12 + 8 unequal charges on the sphere S² with the Yukawa repulsion exp(−2r)/r

20 classical particles lie on the unit sphere in ℝ³: 12 of kind A with charge q = 1 and 8 of kind B with charge q = 3. A pair at chord distance r has the energy qq′ times exp(−2r)/r. Enclose the lowest total energy E₀.

Bounds are rounded outwards (lower ones down, upper ones up). Unless stated otherwise, gaps come from the printed bounds.

Write exp(−2r)/r as f(t), with t = x·y = 1 − r²/2. The zonal polynomials of S² are P₁ = t, P₂ = (3t² − 1)/2, P₃ = (5t³ − 3t)/2, P₄ = (35t⁴ − 30t² + 3)/8, … By the addition theorem, Σ_ij z_i z_j P_k(t_ij) ≥ 0 for any weights z.

First take z = q. Then any h = Σ c_k P_k ≤ f with c₁, c₂, … ≥ 0 gives E₀ ≥ [1296c₀ − 84h(1)]/2, as Σq = 36 and Σq² = 84. That is the Delsarte–Yudin problem for M = 108/7 ≈ 15.429 equal particles. If their low multipoles vanished, a particle's partners would have Σ t^j = M⟨t^j⟩ − 1, with the uniform average ⟨t^j⟩, that is −1, 4.1429, −1, 2.0857, −1, 1.2041, … The best h of degree m touches f at the nodes t of their Gauss or Radau rule, with weights w, and proves 42 Σ w f. The table uses the unrounded t and w.
m | t (w) | f(t) | lower bound
1 | −0.069 (14.43) | 0.03670 | 22.2
2 | −1 (3.55), 0.234 (10.88) | 0.009158, 0.06797 | 32.4
3 | −0.619 (6.97), 0.444 (7.46) | 0.01520, 0.1151 | 40.52
4 | −1 (1.48), −0.380 (6.98), 0.526 (5.97) | 0.009158, 0.02169, 0.1464 | 43.62
5 | −0.829 (3.29), −1/5 (5.95), 0.563 (5.19) | 0.01140, 0.02913, 0.1647 | 44.74

A single h touches f at the same t for all pairs, whatever their charges. Instead give pairs of the kinds a and b their own h_ab = c_ab + Σ G_k[a, b] P_k ≤ f. If the matrices G_k are positive semidefinite, each multipole term T_k = ½ Σ_ij q_i q_j G_k[a_i, a_j] P_k(t_ij) is nonnegative, and E is a constant plus Σ_pairs qq′(f − h_ab) + Σ T_k. A certificate of degree 4, checked in interval arithmetic, is
h_AA = 0.11261 + 0.2411 P₁ + 0.2184 P₂ + 0.1533 P₃ + 0.0723 P₄
h_AB = 0.10709 + 0.2044 P₁ + 0.1699 P₂ + 0.0995 P₃ + 0.036 P₄
h_BB = 0.09765 + 0.1733 P₁ + 0.1322 P₂ + 0.0654 P₃ + 0.018 P₄
The G_k pass an exact positivity test, with determinants 3.3×10⁻⁶, 6.5×10⁻⁶, 0.00013, 5.4×10⁻⁶. The constant is qq′c_ab for each pair, less ½q² Σ_k G_k[a, a] for each particle:
E₀ ≥ 66 × 0.11261 + 288 × 0.10709 + 252 × 0.09765 − 6 × 0.6851 − 36 × 0.3889 = 44.77098.

Semidefinite programs give the best certificates. The middle columns are the dual optimum's nearest shell with at least 0.05 partners, as t (partners), and are uncertified.
degree | A around A | A around B | B around B | lower bound | seconds
1 | 0.005 (11) | −0.051 (12) | −0.109 (7) | 22.3 | 0.06
2 | 0.338 (9.03) | 0.259 (8.58) | 0.174 (5.5) | 32.6 | 0.09
4 | 0.677 (5.3) | 0.56 (4.14) | 0.427 (3.52) | 44.82 | 0.1
5 | 0.747 (3.8) | 0.607 (3.68) | 0.445 (3.2) | 46.654 | 0.1
7 | 0.781 (2.09) | 0.631 (4.4) | 0.435 (2.56) | 47.288 | 0.2
12 | 0.773 (1.47) | 0.642 (4.83) | 0.47 (1.64) | 47.485 | 0.4
20 | 0.772 (1.46) | 0.642 (4.83) | 0.47 (1.62) | 47.488 | 0.8

The best of 800 numerical descents (point group C2) has its nearest pairs in these ranges (up to four in a row).
pairs | t (partners) | energy of all such pairs
A around A | 0.78 to 0.74 (2.17), 0.64 (0.17), 0.26 to 0.18 (2), 0.11 to 0.1 (0.67) | 6.5752
A around B | 0.68 to 0.62 (4), 0.18 to 0.01 (2.5), −0.11 to −0.17 (1), −0.29 to −0.4 (1.5) | 26.9765
B around B | 0.5 to 0.47 (2), 0.1 (0.25), −0.01 to −0.07 (1.75), −0.17 (0.5) | 14.0524
So 47.488 ≤ E₀ ≤ 47.605. Relative to the upper bound, the gap is 6.0% with a single h of degree 5, and with matrices 53% at degree 1, 32% at 2, 5.9% at 4, 2.0% at 5, 0.67% at 7, 0.25% at 12 and 0.25% at 20.

From unrounded values, the last gap comes from f − h on AB pairs (23%), T₂ (13%), T₇ (13%), f − h on BB pairs (10%) and other terms, each no larger (41% in all). In the degree-20 certificate, the top eigenvectors of G₁, G₂, …, times the charges, weight a B 2.37, 2.11, 1.75, 1.32, 0.81, 0.21, −0.51, −1.43 times as much as an A, against the charge ratio 3.